A sum of squares for five Pauli strings on five qubits

Each site has a spin ½ with Pauli matrices X, Y, Z, and a string is a product of these. Enclose the lowest eigenvalue E₀ of
  (a) H = Z₃ − 2Z₁X₂ + Y₂Z₅ + 2X₄X₅ + 3Z₂Y₄X₅
  (b) H = −3Z₃ + 4Z₁X₂ − Y₂Z₅ + 4X₄X₅ − 3Z₂Y₄X₅
  (c) H = 2Z₃ + Z₁X₂ + 2Y₂Z₅ + X₄X₅ − Z₂Y₄X₅

Bounds are rounded outwards (lower ones down, upper ones up). Percentages come from the rounded numbers as printed.

(a) Giving each term its own lowest eigenvalue, E₀ ≥ −9. The aim is to write the energy as a constant plus squares A†A, whose means cannot be negative. In A†A, two strings with real coefficients leave a cross term only if they commute, and a relative factor i reverses that. Take
  A₁ = 6 − 2Z₁X₂ + Y₂Z₅ + 2X₄X₅ + 3Z₂Y₄X₅
    A₁² = 54 − 24Z₁X₂ + 12Y₂Z₅ + 24X₄X₅ + 36Z₂Y₄X₅ − 8Z₁X₂X₄X₅ − 6X₂Y₄Y₅
Let W = A₁², and compare it with the energy term by term:
operator | coefficient in W | in 12H
Z₃ | 0 | 12
Z₁X₂ | −24 | −24
Y₂Z₅ | 12 | 12
X₄X₅ | 24 | 24
Z₂Y₄X₅ | 36 | 36
Z₁X₂X₄X₅ | −8 | 0
X₂Y₄Y₅ | −6 | 0
1 | 54 | 0
So 12H = W − 54 + 12Z₃ + 8Z₁X₂X₄X₅ + 6X₂Y₄Y₅. As ⟨W⟩ ≥ 0 and no string's mean exceeds 1 in size, E₀ ≥ (−54 − 12 − 8 − 6)/12 = −20/3 ≥ −6.6667.

For an upper bound, take these blocks side by side (unnormalized, with Z = 1 on ↑):
  |↓⟩ on site 1, with ⟨Z₁⟩ = −1
  3|↑↑↑⟩ + (−2 − 2i)|↑↓↓⟩ + (−2 − 2i)|↓↑↑⟩ + 3|↓↓↓⟩ on sites 2, 4 and 5, with ⟨X₂⟩ = ⟨Y₂Z₅⟩ = ⟨X₄X₅⟩ = ⟨Z₂Y₄X₅⟩ = −12/17
  |↓⟩ on site 3, with ⟨Z₃⟩ = −1
A term's mean is the product of its parts' means in the blocks. This gives ⟨H⟩ = −1 − 2·(−1)·(−12/17) − 12/17 + 2·(−12/17) + 3·(−12/17) = −113/17 ≤ −6.6470.

Hence −6.6667 ≤ E₀ ≤ −6.6470, a gap of 0.30% of the trial energy's depth below the spectrum's mean (at 0). Numerically (uncertified) E₀ ≈ −6.6569, so the upper bound has 50% of the slack.

(b) Term by term, E₀ ≥ −15. Take
  A₁ = 1 − 9Y₂Z₅ + 4iZ₁Z₂Z₅ − 4iY₂X₄Y₅ − 3X₂Y₄Y₅
    A₁†A₁ = 123 − 18Y₂Z₅ − 6X₂Y₄Y₅ + 72Z₁X₂ + 72X₄X₅ − 54Z₂Y₄X₅ + 32Z₁X₂X₄X₅
Let W = A₁†A₁:
operator | in W | in 18H
Z₃ | 0 | −54
Z₁X₂ | 72 | 72
Y₂Z₅ | −18 | −18
X₄X₅ | 72 | 72
Z₂Y₄X₅ | −54 | −54
X₂Y₄Y₅ | −6 | 0
Z₁X₂X₄X₅ | 32 | 0
1 | 123 | 0
So 18H = W − 123 − 54Z₃ + 6X₂Y₄Y₅ − 32Z₁X₂X₄X₅. Thus E₀ ≥ (−123 − 54 − 6 − 32)/18 = −215/18 ≥ −11.9445.

For an upper bound, take these blocks side by side:
  |↑⟩ on site 1, with ⟨Z₁⟩ = 1
  7|↑↑↑⟩ + (−6 + 3i)|↑↓↓⟩ + (−6 + 3i)|↓↑↑⟩ + 7|↓↓↓⟩ on sites 2, 4 and 5, with ⟨X₂⟩ = ⟨X₄X₅⟩ = −42/47, ⟨Y₂Z₅⟩ = ⟨Z₂Y₄X₅⟩ = 21/47
  |↑⟩ on site 3, with ⟨Z₃⟩ = 1
This gives ⟨H⟩ = −3 + 4·(−42/47) − 21/47 + 4·(−42/47) − 3·(21/47) = −561/47 ≤ −11.9361.

Hence −11.9445 ≤ E₀ ≤ −11.9361, a gap of 0.070% of the trial energy's depth below the spectrum's mean (at 0). Numerically E₀ ≈ −11.94427, so the upper bound has 97% of the slack.

(c) Term by term, E₀ ≥ −7. Take
  A₁ = 2 + 4Y₂Z₅ − iZ₁Z₂Z₅ + iY₂X₄Y₅ + X₂Y₄Y₅
    A₁†A₁ = 23 + 16Y₂Z₅ + 4X₂Y₄Y₅ + 8Z₁X₂ + 8X₄X₅ − 8Z₂Y₄X₅ + 2Z₁X₂X₄X₅
Let W = A₁†A₁:
operator | in W | in 8H
Z₃ | 0 | 16
Z₁X₂ | 8 | 8
Y₂Z₅ | 16 | 16
X₄X₅ | 8 | 8
Z₂Y₄X₅ | −8 | −8
X₂Y₄Y₅ | 4 | 0
Z₁X₂X₄X₅ | 2 | 0
1 | 23 | 0
So 8H = W − 23 + 16Z₃ − 4X₂Y₄Y₅ − 2Z₁X₂X₄X₅. Thus E₀ ≥ (−23 − 16 − 4 − 2)/8 = −45/8 = −5.625.

For an upper bound, take these blocks side by side:
  |↑⟩ on site 1, with ⟨Z₁⟩ = 1
  (3 + 4i)|↑↑↓⟩ − 5|↑↓↑⟩ − 5|↓↑↓⟩ + (3 + 4i)|↓↓↑⟩ on sites 2, 4 and 5, with ⟨X₂⟩ = ⟨X₄X₅⟩ = −3/5, ⟨Y₂Z₅⟩ = −4/5, ⟨Z₂Y₄X₅⟩ = 4/5
  |↓⟩ on site 3, with ⟨Z₃⟩ = −1
This gives ⟨H⟩ = 2·(−1) − 3/5 + 2·(−4/5) − 3/5 − 4/5 = −28/5 = −5.6.

Hence −5.625 ≤ E₀ ≤ −5.6, a gap of 0.45% of the trial energy's depth below the spectrum's mean (at 0). Numerically E₀ ≈ −5.6056, so the lower bound has 78% of the slack.